He₂³⁺ at a bond length of 2, lowest σu state: from a local energy fitted at a few configurations to a proof

An electron moves around two fixed nuclei on the z axis: A, of charge 2, at z = −1, and B, of charge 2, at z = 1. Its distances are a from A and b from B. E is the lowest level with angular momentum 0 about the z axis that is odd in z. In atomic units, without the constant Coulomb energy between A and B,
  H = −∇²/2 + V, with V = −2/a − 2/b.
A large variational calculation gives E ≈ −2.78220 (computed), and the continuum for this symmetry starts at 0. The task is to prove a lower bound without a basis set.

Use the prolate spheroidal coordinates λ = (a + b)/2 and μ = (a − b)/2, and let p = λ² − μ², so that λ ≥ 1, −1 ≤ μ ≤ 1 and V = −4λ/p. The lowest state is unique and has no nodes beyond those that its symmetry forces, so it is χ times a function of λ and μ that is even in μ, where χ = z. As ∇²χ = 0, ∇²(χf) = χΔf, where Δf = ∇²f + 2∇χ·∇f/χ. Then
  |∇λ|² = (λ² − 1)/p, |∇μ|² = (1 − μ²)/p, ∇λ·∇μ = 0, Δλ = 4λ/p − 2/(λp), Δμ = 2/(μp) − 4μ/p.

The local energy of φ = χ exp(−S) is
  W = Hφ/φ = V + ΔS/2 − |∇S|²/2.
For any state ψ of this form, integration by parts gives ⟨ψ|H − W|ψ⟩ = ∫|∇ψ − ψ∇φ/φ|²/2 ≥ 0, so E ≥ inf W (Barta's inequality). Here S must be finite inside the region. It may have cusps, but no kink across a surface, which would add a delta function to W. It is easy to choose the coefficients that maximize the lowest W on a sample of configurations, but that proves nothing, since the optimum tends to push W down wherever it is not sampled. So minimize W numerically to find a counterexample, a simple configuration where W is lower, add it to the sample, and optimize again. The coefficients are rounded one at a time, optimizing the rest again. Rounding can lower W a little. The final bound is a round number just below inf W, and its gap to E comes from the printed numbers. Where W can diverge, the constraint is that its leading coefficient is not negative. Limits are for ε → 0⁺.

Take S = αλ + βμ²/λ + γ/λ² + δμ²/(0.5 + λ), for which
  ∂S/∂λ = −2γ/λ³ + α − βμ²/λ² − δμ²/(0.5 + λ)²,
  ∂S/∂μ = 2βμ/λ + 2δμ/(0.5 + λ),
  ΔS = 6γ(λ² − 1)/(λ⁴p) + 4γ/(λ⁴p) − 8γ/(λ²p) + 2β(1 − μ²)/(λp) + 2(2β − α)/(λp) + 2βμ²(λ² − 1)/(λ³p) + 2βμ²/(λ³p) + 4αλ/p − 12βμ²/(λp) + 2δ(1 − μ²)/(p(0.5 + λ)) + 4δ/(p(0.5 + λ)) − 8δμ²/(p(0.5 + λ)) + 2δμ²/(λp(0.5 + λ)²) − 4δλμ²/(p(0.5 + λ)²) + 2δμ²(λ² − 1)/(p(0.5 + λ)³).
The last three terms of S were picked by scanning about 25 simple ones, with constants sized from the variational wave function. That scan already optimized S over all configurations, and proved E ≥ −2.899 with
  S = 2.407λ + 1.77μ²/λ − 0.43/λ² − 3.4μ²/(0.5 + λ).
Here the coefficients are found again from a sample, and the known optimum's gap to E sets how finely to round, and when to stop.

Begin with a sample of typical configurations, drawn at random from the variational wave function and moved to the nearest points of a coarse grid:
  λ = 1.5, μ = 0.5 (1.0 from B): W ≈ −3 + 1.1667α + 0.5β − 0.32099γ + 0.38411δ − (0.55902α − 0.062113β − 0.33127γ − 0.034939δ)² − (0.28868β + 0.21651δ)²
  λ = 1.1, μ = 1 (on the axis, 0.10 from B): W ≈ −20.952 + 6.1472α − 12.987β − 7.1879γ − 8.1095δ − (0.70711α − 0.58439β − 1.0625γ − 0.27621δ)²
  λ = 1.5, μ = 1 (on the axis, 0.50 from B): W ≈ −4.8 + 1.8667α − 1.6β − 0.51358γ − 1.1417δ − (0.70711α − 0.31427β − 0.41903γ − 0.17678δ)²
  λ = 1.1, μ = 0.5 (0.60 from B): W ≈ −4.5833 + 1.3447α + 1.4205β − 1.5724γ + 1.0214δ − (0.33072α − 0.06833β − 0.49695γ − 0.032297δ)² − (0.56818β + 0.39063δ)²
  λ = 1.5, μ = 0 (in the midplane): W ≈ −2.667 + 1.037α + 0.8889β − 0.2853γ + 0.6667δ − (0.527α − 0.3123γ)²

Round 1. The best coefficients for the sample are about δ = −3.2, γ = 1.2, β = 1.655 and α = 4.023, and the lowest W in it is then −2.601. That is above the computed E, so W must be lower somewhere else.
A counterexample is λ = 1, μ = 1 − ε (at B), where
  εW → α/2 − 3β/2 − γ − 8δ/9 − 2.
With these coefficients that is −0.83, so W → −∞. Add it to the sample.

Round 2. The best coefficients for the sample are about δ = −3.26, γ = −0.41, β = 1.67 and α = 2.402, and the lowest W in it is then −2.750. That is above the computed E, so W must be lower somewhere else.
A counterexample is λ = 1/ε + 1, μ = 0 (far away, in the midplane), where
  W → −α²/2.
With these coefficients that is −2.885. Add it to the sample.

Round 3. The best coefficients for the sample are about δ = −3.27, γ = −0.46, β = 1.676 and α = 2.35, and the lowest W in it is then −2.761. That is above the computed E, so W must be lower somewhere else.
A counterexample is λ = 1.2, μ = 0.8 (0.40 from B), where
  W ≈ −6 + 1.958α − 0.875β − 1.471γ − 0.5091δ − (0.5244α − 0.2331β − 0.6069γ − 0.1161δ)² − (0.6325β + 0.4464δ)².
With these coefficients that is −2.935. Add it to the sample.

Round 4. The best coefficients for the sample are about δ = −1.8, γ = −0.2, β = 0.66 and α = 2.399, and the lowest W in it is then −2.878.
A counterexample is λ = 1, μ = 0.9 (between A and B, 0.10 from B), where
  W = −1.62β² − 2.16βδ − 0.72δ² + 100α/19 − 186β/19 − 200γ/19 − 106δ/19 − 400/19.
With these coefficients that is −3.212. Add it to the sample.

Round 5. The best coefficients for the sample are about δ = −1.2, γ = −0.17, β = 0.25 and α = 2.4, and the lowest W in it is then −2.882.
A counterexample is λ = 1, μ = 0.7 (between A and B, 0.30 from B), where
  W ≈ −7.8431 + 1.9608α + 0.11765β − 3.9216γ + 0.29194δ − (0.98995β + 0.65997δ)².
With these coefficients that is −3.088. Add it to the sample.

Round 6. The best coefficients for the sample are about δ = −1.8, γ = −0.25, β = 0.68 and α = 2.402, and the lowest W in it is then −2.885.
A counterexample is λ = 1.1, μ = 0.9 (0.20 from B), where
  W ≈ −11 + 3.227α − 4.227β − 3.774γ − 2.558δ − (0.5123α − 0.343β − 0.7699γ − 0.1621δ)² − (0.7975β + 0.5483δ)².
With these coefficients that is −2.968. Add it to the sample.

Round 7. The best coefficients for the sample are about δ = −2.6, γ = −0.3, β = 1.187 and α = 2.404, and the lowest W in it is then −2.890.
A counterexample is λ = 1.1, μ = 0.8 (0.30 from B), where
  W ≈ −7.719 + 2.265α − 1.34β − 2.648γ − 0.7279δ − (0.4292α − 0.227β − 0.6449γ − 0.1073δ)² − (0.8174β + 0.562δ)².
With these coefficients that is −2.944. Add it to the sample.

Round 8. The best coefficients for the sample are about δ = −3.2, γ = −0.39, β = 1.62 and α = 2.406, and the lowest W in it is then −2.894.
No configuration is much lower now. With S = 2.406λ + 1.62μ²/λ − 0.39/λ² − 3.2μ²/(0.5 + λ), the inequality W ≥ −2.905, with its denominators cleared, was verified rigorously for all configurations by Bernstein subdivision. That proves E ≥ −2.905, which leaves a gap of 0.12 to the computed E. This bound is worse than the −2.899 that the scan had already proved. Without rounding, the lowest W in the sample could reach −2.892 (computed). So no coefficients can give more than about that, and the rest of the gap needs more terms.